A particle in a polyiamond of 38 triangles

·· ▲A ·· ·· ·· ·· ·· ·· ·· ··
·· ▼B ▲C ▼D ▲E ·· ·· ·· ▲F ▼G
·· ▲H ▼I ▲J ▼K ▲L ▼M ▲N ▼O ▲P
·· ·· ▲Q ▼R ▲S ▼T ▲U ▼V ▲W ▼X
▼Y ▲Z ▼a ▲b ▼c ▲d ▼e ▲f ▼g ··
▲h ▼i ▲j ▼k ·· ▼l ·· ·· ·· ··

These equilateral triangles of side 1 are joined along their common edges. Bound the lowest eigenvalue λ₁ of the continuum −∇² with hard walls. How fast do the bounds converge?

Bounds are rounded outwards (lower ones down, upper ones up), and the tabulated levels μ are rounded down. Gaps and errors come from the printed numbers.

The area is 19√3/2, so Faber–Krahn gives λ₁ ≥ 1.104. Along the three lattice directions, chord lengths ℓ are at most (5, 5, 5) in J and d; (5, 5, 4) in K, R, c and e; (5, 4, 4) in L, S and U. Each chord costs at least π²/ℓ², |∇ψ|² is 2/3 of the three squared derivatives' sum, and no triangle, listed or not, has a smaller Σ1/ℓ² than the first, so λ₁ ≥ (2π²/3)(1/25 + 1/25 + 1/25) ≥ 0.7895.

Crouzeix–Raviart functions are linear on each triangle and match only at edge midpoints. Their lowest level μ obeys μu = 16u − 4s, where s sums u over the other edges of an edge's two triangles. By Collatz–Wielandt, the largest s/u for any positive u on the 45 inner edges bounds μ from below:

edge | u | s | s/u ≤
AB | 4 | 13 | 3.250
BC | 13 | 4 + 16 + 27 = 47 | 3.616
CD | 16 | 13 + 27 + 15 = 55 | 3.438
CI | 27 | 13 + 16 + 21 + 48 = 98 | 3.630
DE | 15 | 16 + 38 = 54 | 3.600
EK | 38 | 15 + 59 + 63 = 137 | 3.606
FG | 5 | 16 | 3.200
FO | 16 | 5 + 35 + 18 = 58 | 3.625
HI | 21 | 27 + 48 = 75 | 3.572
IJ | 48 | 27 + 21 + 59 + 65 = 172 | 3.584
JK | 59 | 38 + 48 + 65 + 63 = 214 | 3.628
JR | 65 | 48 + 59 + 50 + 79 = 236 | 3.631
KL | 63 | 38 + 59 + 50 + 80 = 227 | 3.604
LM | 50 | 63 + 80 + 38 = 181 | 3.620
LT | 80 | 63 + 50 + 90 + 86 = 289 | 3.613
MN | 38 | 50 + 35 + 53 = 138 | 3.632
NO | 35 | 16 + 38 + 53 + 18 = 125 | 3.572
NV | 53 | 38 + 35 + 71 + 48 = 192 | 3.623
OP | 18 | 16 + 35 + 12 = 63 | 3.500
PX | 12 | 18 + 24 = 42 | 3.500
QR | 50 | 65 + 35 + 79 = 179 | 3.580
Qa | 35 | 50 + 31 + 45 = 126 | 3.600
RS | 79 | 65 + 50 + 90 + 82 = 287 | 3.633
ST | 90 | 80 + 79 + 82 + 86 = 327 | 3.634
Sc | 82 | 79 + 90 + 63 + 66 = 298 | 3.635
TU | 86 | 80 + 90 + 71 + 71 = 312 | 3.628
UV | 71 | 53 + 86 + 71 + 48 = 258 | 3.634
Ue | 71 | 86 + 71 + 59 + 41 = 257 | 3.620
VW | 48 | 53 + 71 + 24 + 26 = 174 | 3.625
WX | 24 | 12 + 48 + 26 = 86 | 3.584
Wg | 26 | 48 + 24 + 19 = 91 | 3.500
YZ | 14 | 31 + 18 = 49 | 3.500
Za | 31 | 35 + 14 + 18 + 45 = 112 | 3.613
Zi | 18 | 14 + 31 + 8 + 11 = 64 | 3.556
ab | 45 | 35 + 31 + 63 + 34 = 163 | 3.623
bc | 63 | 82 + 45 + 34 + 66 = 227 | 3.604
bk | 34 | 45 + 63 + 13 = 121 | 3.559
cd | 66 | 82 + 63 + 59 + 35 = 239 | 3.622
de | 59 | 71 + 66 + 35 + 41 = 213 | 3.611
dl | 35 | 66 + 59 = 125 | 3.572
ef | 41 | 71 + 59 + 19 = 149 | 3.635
fg | 19 | 26 + 41 = 67 | 3.527
hi | 8 | 18 + 11 = 29 | 3.625
ij | 11 | 18 + 8 + 13 = 39 | 3.546
jk | 13 | 34 + 11 = 45 | 3.462

So μ ≥ 16 − 4×149/41 = 60/41, from Sc and ef. Liu's bound 1/λ₁ ≤ 1/μ + (0.1893h)² allows for what such functions miss on triangles of side h. With h = 1 it gives λ₁ ≥ 1.390. From above, take a continuous piecewise linear ψ with these values on the lattice with h = 1/2, where dots lie on the wall:

         ·
       ·   ·
     ·   0   ·   ·   ·               ·   ·   ·
       ·   1   2   2   ·           ·   0   ·
         ·   3   5   5   ·   ·   ·   2   ·
       ·   2   6  10  10   9   8   6   4   ·
     ·   ·   ·  10  15  16  15  12   8   3   ·
           ·   8  14  18  18  16  11   5   ·
 ·   ·   ·   6  11  15  16  15  11   6   ·
   ·   1   4   7   9  10  10   8   5   ·
     ·   2   4   4   ·   4   ·   ·   ·
   ·   1   2   2   ·   ·   ·
 ·   ·   ·   ·   ·       ·

With Σψ² = 4359 and Σψψ′ = 11528 over neighbouring pairs, λ₁ ≤ 32(13077 − 11528)/(13077 + 11528) ≤ 2.015. On finer meshes, the same two methods give:

h | edges | μ | lower | upper | gap/upper | time
1/2 | 204 | 1.7230 | 1.6968 | 2.0031 | 15% | 20 ms
1/4 | 864 | 1.7957 | 1.7885 | 1.8974 | 5.7% | 20 ms
1/8 | 3552 | 1.823701 | 1.82184 | 1.86224 | 2.2% | 60 ms
1/16 | 14400 | 1.834565 | 1.83409 | 1.84967 | 0.84% | 0.7 s (also bounding λ₂ to λ₅)

Given λ₂ ≥ 3.5 from the last mesh, Lehmann–Goerisch with 3985 quartic functions narrows this to 1.841794 ≤ λ₁ ≤ 1.841865.

Against λ₁ ≈ 1.84183, halving h divides the lower bound's error by 2.72, 2.67 and 2.58 in turn, and the upper bound's by 2.90, 2.72 and 2.60. The widest corners are 300°, where ψ grows as r^(3/5), so the factor should tend to 2^(6/5) = 2.30 rather than 4.